Ground-state bootstrap of three planar rotors with ferromagnetic coupling

The angles φⱼ have period 2π, and nⱼ = −i ∂/∂φⱼ has no cut-off. H = 0.5n₁² + n₂² + n₃² + V, with
  V = −4 cos φ₁ − 4 cos φ₂ − 6 cos φ₃ − 2 cos(φ₁ − φ₃) − 2 cos(φ₁ − φ₂).
Bound the ground energy E₀ on both sides.

Bounds, including derived ones, are rounded outwards (lower ones down, upper ones up). Gaps and growth factors come from the printed numbers.

The ground state is invariant under (φ₁, φ₂, φ₃) → (−φ₁, −φ₂, −φ₃). For an angle θ, write i[H, θ] = 2κm with [θ, m] = i, and V′ = i[m, V]. The stationarity of m sin tθ is the recursion 2κt⟨m cos tθ m⟩ = ⟨V′ sin tθ⟩ − ½κt³⟨cos tθ⟩. For instance, at t = 1:
  θ = φ₁: κ = 0.5, m = n₁, V′ = 4 sin φ₁ + 2 sin(φ₁ − φ₃) + 2 sin(φ₁ − φ₂)
    ⟨m cos θ m⟩ = 2 − 0.25⟨cos φ₁⟩ + ⟨cos φ₂⟩ + ⟨cos φ₃⟩ − 2⟨cos 2φ₁⟩ − ⟨cos(2φ₁ − φ₃)⟩ − ⟨cos(2φ₁ − φ₂)⟩
  θ = φ₁ − φ₃: κ = 1.5, m = (n₁ − 2n₃)/3, V′ = (4 sin φ₁ − 12 sin φ₃ + 6 sin(φ₁ − φ₃) + 2 sin(φ₁ − φ₂))/3
    ⟨m cos θ m⟩ = (12 + 24⟨cos φ₁⟩ + 8⟨cos φ₃⟩ − 9⟨cos(φ₁ − φ₃)⟩ + 4⟨cos(φ₂ − φ₃)⟩ − 8⟨cos(2φ₁ − φ₃)⟩ − 24⟨cos(φ₁ − 2φ₃)⟩ − 12⟨cos(2φ₁ − 2φ₃)⟩ − 4⟨cos(2φ₁ − φ₂ − φ₃)⟩)/36
  θ = φ₁ − φ₂: κ = 1.5, m = (n₁ − 2n₂)/3, V′ = (4 sin φ₁ − 8 sin φ₂ + 2 sin(φ₁ − φ₃) + 6 sin(φ₁ − φ₂))/3
    ⟨m cos θ m⟩ = (12 + 16⟨cos φ₁⟩ + 8⟨cos φ₂⟩ − 9⟨cos(φ₁ − φ₂)⟩ + 4⟨cos(φ₂ − φ₃)⟩ − 8⟨cos(2φ₁ − φ₂)⟩ − 16⟨cos(φ₁ − 2φ₂)⟩ − 4⟨cos(2φ₁ − φ₂ − φ₃)⟩ − 12⟨cos(2φ₁ − 2φ₂)⟩)/36

For a real periodic F, H is the local energy ε = (H exp F)/exp F plus a positive form in the operators ∂ⱼ − ∂ⱼF. Take
  F = 2 cos φ₁ + 1.3 cos φ₂ + 1.6 cos φ₃ + 0.3 cos(φ₁ − φ₃) + 0.3 cos(φ₁ − φ₂)
  ∂₁F = −2 sin φ₁ − 0.3 sin(φ₁ − φ₃) − 0.3 sin(φ₁ − φ₂)
  ∂₂F = −1.3 sin φ₂ + 0.3 sin(φ₁ − φ₂)
  ∂₃F = −1.6 sin φ₃ + 0.3 sin(φ₁ − φ₃)
  ε = −3.26 − 3.87 cos φ₁ − 3 cos φ₂ − 4.7 cos φ₃ + cos 2φ₁ − 1.55 cos(φ₁ − φ₃) − 1.55 cos(φ₁ − φ₂) + 0.845 cos 2φ₂ − 0.045 cos(φ₂ − φ₃) + 1.28 cos 2φ₃ + 0.3 cos(2φ₁ − φ₃) + 0.3 cos(2φ₁ − φ₂) + 0.48 cos(φ₁ − 2φ₃) + 0.39 cos(φ₁ − 2φ₂) + 0.0675 cos(2φ₁ − 2φ₃) + 0.045 cos(2φ₁ − φ₂ − φ₃) + 0.0675 cos(2φ₁ − 2φ₂)
A sum of squares proves ε ≥ −13.46, so E₀ ≥ −13.46.

At level L, an operator O combines products of up to L of V's exponentials, and of up to L − 1 with one nⱼ. Every state has ⟨O†O⟩ ≥ 0, and the ground state is stationary and has ⟨O†[H, O]⟩ ≥ 0 too. The least and greatest ⟨H⟩ that they allow bound E₀, by exactly checked semidefinite duals. The gap is from the lower bound to the best trial energy, relative to the zero-point energy, E₀ − min V ≈ 4.89.

L | operators | lower, from ⟨O†O⟩ alone | lower | upper | gap | seconds
1 | 14 | −13.42 | −13.38 | none | 0.054 | 0.1
2 | 78 | −13.1236 | −13.1157 | −12.49 | 3.9×10⁻⁴ | 14

Trial states give E₀ ≤ −13.064 (a product state) and E₀ ≤ −13.1138 (all |nⱼ| ≤ 9). With constraints left out at level 2:

restriction | lower | distance from the best trial energy grows by
⟨O†[H, O]⟩ ≥ 0 only at level 1, stationarity kept | −13.1234 | ×5.1
no product of two exponentials | −13.128 | ×7.5
no new operator uses φ₃ | −13.1182 | ×2.3

The constraints bound other means too. The last two columns are uncertified.

mean of | certified at level 2, with ⟨H⟩ ≤ the trial energy | an optimum of ⟨O†O⟩ ≥ 0 at level 1 | product state
cos(φ₁ − φ₂) | [0.79592, 0.79687] | 0.80 | 0.77
cos(φ₁ − φ₃) | [0.81006, 0.81063] | 0.81 | 0.79
cos φ₁ | [0.90326, 0.90368] | 0.90 | 0.91
cos φ₂ | [0.8490, 0.8501] | 0.85 | 0.85

O = −sin φ₁ − 0.3 sin φ₂ − 0.2 sin φ₃ has zero mean, ⟨O[H, O]⟩ ≤ 0.517 and ⟨O²⟩ ≥ 0.222, so E₁ − E₀ ≤ 2.329 (diagonalization gives 2.268). The harmonic approximation min V + ½Σω, with min V ≈ −18 and ω ≈ 2.43, 3.61, 4.13, gives −12.915, which is provably too high.